Tsirelson's bound for a Bell operator with 6 + 4 observables

Hermitian operators Aᵢ on one system and Bⱼ on another all square to 1. Let E₀ be the least mean of H over all such operators and all states. Does the bound for numbers ±1 still hold?
  (a) H = A₁(B₁ + B₂) + A₂(B₁ − B₂ − B₃) + A₃(B₁ + B₂ + B₄) + A₄(B₁ + B₂ + B₄) + A₅(B₁ − B₃ − B₄) + A₆(B₂ + B₃ − B₄)
  (b) H = A₁(B₁ + B₂) + A₂(B₁ + B₂ + B₃) + A₃(B₁ − B₂ + B₄) + A₄(B₁ + B₂ − B₄) + A₅(B₁ + B₃ + B₄) + A₆(B₂ + B₃ − B₄)
  (c) H = A₁(B₁ + B₂) + A₂(B₁ − 2B₂ + B₃) + A₃(2B₁ + 2B₂ − 2B₄) + A₄(B₁ − 2B₂ − 2B₄) + A₅(B₁ + 2B₃ + 2B₄) + A₆(B₂ + 2B₃ − 2B₄)

Bounds are rounded outwards (lower ones down, upper ones up). Percentages come from the rounded numbers as printed.

(a) Write H = Σ AᵢCᵢ. With numbers ±1, the best A's give −Σ|Cᵢ|, and B₁ = 1 loses nothing. The signs of the B's give Σ|Cᵢ| = 11 for ++++, 9 for +++−, 11 for ++−+, 9 for ++−−, 5 for +−++, 5 for +−+−, 9 for +−−+, 9 for +−−−. So classically H ≥ −11.

For operators, with braces for anticommutators,
  C₁² = 2 + {B₁, B₂}
  C₂² = 3 − {B₁, B₂} − {B₁, B₃} + {B₂, B₃}
  C₃² = 3 + {B₁, B₂} + {B₁, B₄} + {B₂, B₄}
  C₄² = 3 + {B₁, B₂} + {B₁, B₄} + {B₂, B₄}
  C₅² = 3 − {B₁, B₃} − {B₁, B₄} + {B₃, B₄}
  C₆² = 3 + {B₂, B₃} − {B₂, B₄} − {B₃, B₄}
Weights are chosen roughly in proportion to 1/√⟨Cᵢ²⟩ at a numerical minimum of ⟨H⟩. The anticommutators cancel or fit into squares: W = 5C₁² + 4C₂² + 3C₃² + 3C₄² + 5C₅² + 5C₆² = 70 + 7{B₁, B₂} − 9{B₁, B₃} + {B₁, B₄} + 9{B₂, B₃} + {B₂, B₄} = 99 − [(1/2)(−B₁ − B₂ + 2B₄)² + (3/10)(5B₁ − 5B₂ + 6B₃)² + (1/5)B₃²] ≤ 99. As ⟨AᵢCᵢ⟩² ≤ ⟨Cᵢ²⟩, Cauchy–Schwarz gives ⟨H⟩² ≤ (1/5 + 1/4 + 1/3 + 1/3 + 1/5 + 1/5)·99 = 3003/20, and E₀ ≥ −12.2536.

In a singlet, spin components along unit vectors a and b have the mean product −a·b, so an Aᵢ along Cᵢ gives minus its length. With Pauli matrices Z and X, take B₁ = Z, B₂ = (5/13)Z + (12/13)X, B₃ = −(3/5)Z + (4/5)X, B₄ = (4/5)Z + (3/5)X. Then
  C₁ = (18/13)Z + (12/13)X, of length 6√13/13
  C₂ = (79/65)Z − (112/65)X, of length 17√65/65
  C₃ = (142/65)Z + (99/65)X, of length √29965/65
  C₄ = (142/65)Z + (99/65)X, of length √29965/65
  C₅ = (4/5)Z − (7/5)X, of length √65/5
  C₆ = −(66/65)Z + (73/65)X, of length √9685/65
and ⟨H⟩ ≤ −12.2254, which breaks the classical bound.

Hence −12.2536 ≤ E₀ ≤ −12.2254, a gap of 2.3% of the trial state's violation of the classical bound (12.2254 − 11 = 1.2254).

(b) The signs of the B's give Σ|Cᵢ| = 11 for ++++, 13 for +++−, 7 for ++−+, 9 for ++−−, 9 for +−++, 5 for +−+−, 9 for +−−+, 5 for +−−−. So classically H ≥ −13.

For operators,
  C₁² = 2 + {B₁, B₂}
  C₂² = 3 + {B₁, B₂} + {B₁, B₃} + {B₂, B₃}
  C₃² = 3 − {B₁, B₂} + {B₁, B₄} − {B₂, B₄}
  C₄² = 3 + {B₁, B₂} − {B₁, B₄} − {B₂, B₄}
  C₅² = 3 + {B₁, B₃} + {B₁, B₄} + {B₃, B₄}
  C₆² = 3 + {B₂, B₃} − {B₂, B₄} − {B₃, B₄}
Then W = 3C₁² + 2C₂² + 3C₃² + 2C₄² + 3C₅² + 2C₆² = 42 + 4{B₁, B₂} + 5{B₁, B₃} + 4{B₁, B₄} + 4{B₂, B₃} − 7{B₂, B₄} + {B₃, B₄} = 74 − [(1/5)(−4B₁ + 7B₂ − B₃ + 5B₄)² + (1/30)(8B₁ + 6B₂ − 13B₃)² + (1/24)(8B₁ − 7B₃)² + (1/8)B₃²] ≤ 74. So ⟨H⟩² ≤ (1/3 + 1/2 + 1/3 + 1/2 + 1/3 + 1/2)·74 = 185, and E₀ ≥ −√185 ≥ −13.6015.

Take B₁ = Z, B₂ = (3/5)Z + (4/5)X, B₃ = (12/13)Z + (5/13)X, B₄ = −X. Then
  C₁ = (8/5)Z + (4/5)X, of length 4√5/5
  C₂ = (164/65)Z + (77/65)X, of length √1313/13
  C₃ = (2/5)Z − (9/5)X, of length √85/5
  C₄ = (8/5)Z + (9/5)X, of length √145/5
  C₅ = (25/13)Z − (8/13)X, of length √689/13
  C₆ = (99/65)Z + (142/65)X, of length √29965/65
and ⟨H⟩ ≤ −13.5106, which breaks the classical bound.

Hence −13.6015 ≤ E₀ ≤ −13.5106, a gap of 18% of the trial state's violation of the classical bound (13.5106 − 13 = 0.5106).

(c) The signs of the B's give Σ|Cᵢ| = 13 for ++++, 15 for +++−, 13 for ++−+, 15 for ++−−, 13 for +−++, 15 for +−+−, 11 for +−−+, 13 for +−−−. So classically H ≥ −15.

For operators,
  C₁² = 2 + {B₁, B₂}
  C₂² = 6 − 2{B₁, B₂} + {B₁, B₃} − 2{B₂, B₃}
  C₃² = 12 + 4{B₁, B₂} − 4{B₁, B₄} − 4{B₂, B₄}
  C₄² = 9 − 2{B₁, B₂} − 2{B₁, B₄} + 4{B₂, B₄}
  C₅² = 9 + 2{B₁, B₃} + 2{B₁, B₄} + 4{B₃, B₄}
  C₆² = 9 + 2{B₂, B₃} − 2{B₂, B₄} − 4{B₃, B₄}
Then W = 6C₁² + 3C₂² + 2C₃² + 3C₄² + 3C₅² + 2C₆² = 126 + 2{B₁, B₂} + 9{B₁, B₃} − 8{B₁, B₄} − 2{B₂, B₃} + 4{B₃, B₄} = 155 − [2(−B₁ + B₂ + B₃)² + (2/3)(4B₁ − 2B₃ + 3B₄)² + (1/12)(4B₁ − 5B₃)² + (1/4)B₃²] ≤ 155. So ⟨H⟩² ≤ (1/6 + 1/3 + 1/2 + 1/3 + 1/3 + 1/2)·155 = 2015/6, and E₀ ≥ −18.3258.

Take B₁ = Z, B₂ = X, B₃ = (4/5)Z − (3/5)X, B₄ = −(4/5)Z − (3/5)X. Then
  C₁ = Z + X, of length √2
  C₂ = (9/5)Z − (13/5)X, of length √10
  C₃ = (18/5)Z + (16/5)X, of length 2√145/5
  C₄ = (13/5)Z − (4/5)X, of length √185/5
  C₅ = Z − (12/5)X, of length 13/5
  C₆ = (16/5)Z + X, of length √281/5
and ⟨H⟩ ≤ −18.0660, which breaks the classical bound.

Hence −18.3258 ≤ E₀ ≤ −18.0660, a gap of 8.5% of the trial state's violation of the classical bound (18.066 − 15 = 3.066).